An electron around a charged core in a ring with a magnetic field and a Robin wall: local-energy bounds

In effective atomic units, H = ½(−i∇ + A)² − 1/r acts in the 2D continuum region 1 < r < 4, with ∂ψ/∂r = −0.25ψ at r = 1 and ψ = 0 at r = 4. The vector potential A_φ = 0.125r describes a uniform field B = 0.25. States go as e^(imφ). Bound E, the second level with m = −1, from both sides. Levels are counted within that sector.

Bounds, including intermediate ones, are rounded outwards (lower ones down, upper ones up). Gaps and shortfalls come from the printed numbers.

Here ½(m/r + A_φ)² = 0.5/r² − 0.125 + 0.0078125r². Since −1/r − 0.125 + 0.0078125r² ≥ −1.12, and the second level without it is at least 1.429, E ≥ 0.3090.

Put r = 1 + 3x and write the radial function as f(x). On 0 < x < 1,
  Hf = [−(64 + 384x + 576x²)f″ − (192 + 576x)f′ − (711 + 4212x + 810x² − 972x³ − 729x⁴)f]/(1152 + 6912x + 10368x²).
The boundary conditions are f′(0) = −(3/4)f(0) and f(1) = 0. Any such f with one simple node and a bounded local energy e = Hf/f is the second eigenfunction of H − e, with eigenvalue 0, so E lies between the extremes of e. The node is put at x = 1/3. For e to stay finite, f needs f″(1) = −(3/4)f′(1) and f″(1/3) = −(3/2)f′(1/3).

The simplest choice is f = 956 − 717x − 12324x² + 20374x³ − 8280x⁴ − 9x⁵ = (1 − x)(1 − 3x)(956 + 3107x − 2764x² − 3x³). Then e = (345140 + 2470473x + 4541280x² + 3366621x³ + 1989468x⁴ − 139725x⁵ − 672624x⁶ − 729x⁷)/(367104 + 3395712x + 9401088x² + 4368384x³ − 9559296x⁴ − 10368x⁵), which is least near x = 0.33 and greatest at x = 1, so 0.703 ≤ E ≤ 1.495.

Degree 6 allows:
  f = (1 − x)(1 − 3x)(52 + 169x − 85x² − 169x³ + 97x⁴) = 52 − 39x − 605x² + 678x³ + 518x⁴ − 895x⁵ + 291x⁶,
  f′ = −39 − 1210x + 2034x² + 2072x³ − 4475x⁴ + 1746x⁵,
  f″ = −1210 + 4068x + 6216x² − 17900x³ + 8730x⁴,
  (1152 + 6912x + 10368x²)·Hf = 47956 + 267777x − 404241x² − 3005584x³ − 333792x⁴ + 6489306x⁵ − 2672946x⁶ + 497016x⁷ − 728028x⁸ − 369603x⁹ + 212139x¹⁰,
  e = (47956 + 459601x + 1290295x² + 776793x³ − 1097505x⁴ − 231093x⁵ − 304803x⁶ − 28917x⁷ + 70713x⁸)/(59904 + 554112x + 1609344x² + 969984x³ − 1937664x⁴ − 1081728x⁵ + 1005696x⁶).
Expand both polynomials in x^j(1 − x)^(8 − j):
j | numerator | denominator | ratio
0 | 47956 | 59904 | 0.801
1 | 843249 | 1033344 | 0.816
2 | 5850270 | 7165440 | 0.816
3 | 20855720 | 25617024 | 0.814
4 | 41583840 | 50639616 | 0.821
5 | 47724288 | 55802880 | 0.855
6 | 30533632 | 33288192 | 0.917
7 | 9504768 | 9879552 | 0.962
8 | 983040 | 1179648 | 0.833
The denominators are positive, so f has no other zero and e is a weighted mean of the ratios. Rows 0 and 7, rounded outwards, prove 0.800 ≤ E ≤ 0.963. Subdivision sharpens that to 0.800 ≤ E ≤ 0.909, with e least at x = 0.

The next level in the sector is Δ ≈ 2.20 higher. Polynomials that share a numerical solution's node, near x = 0.3273, are fitted to flatten e about its energy. Checked exactly, they give:
degree | lower | upper | gap/Δ | seconds
7 | 0.844 | 0.872 | 0.013 | 0.01
9 | 0.86109 | 0.86146 | 1.7e-4 | 0.02
11 | 0.86122 | 0.86136 | 6.4e-5 | 0.03
13 | 0.861282 | 0.861303 | 9.5e-6 | 0.04
16 | 0.8612923 | 0.8612935 | 5.5e-7 | 0.07

At E ≈ 0.8613 the eigenfunction's series begins 1 − 0.75x − 12.2x² + 14.5x³ + 6.34x⁴ − 1.57x⁵, and f/52 begins 1 − 0.75x − 11.6x² + 13.0x³ + 9.96x⁴ − 17.2x⁵. The printed f of degree 6 has ⟨r⟩ ≈ 2.445, against 2.455 for the eigenfunction (both uncertified). Its bounds are 0.050 Δ apart, while its mean energy is only 8.3e-5 Δ below E (from unrounded values). With the node held at 1/3, the fit of degree 16 gives only 0.796 ≤ E ≤ 0.894, a gap of 0.045 Δ. The comparison bound falls short of the best upper bound by 0.25 Δ (potential's minimum).

Local-energy bounds on the same level as the outer wall moves:
outer wall's r | lower | upper
3.1 | 2.1154 | 2.1155
3.7 | 1.1389 | 1.1390
4 | 0.8612 | 0.8613
4.9 | 0.3987 | 0.3988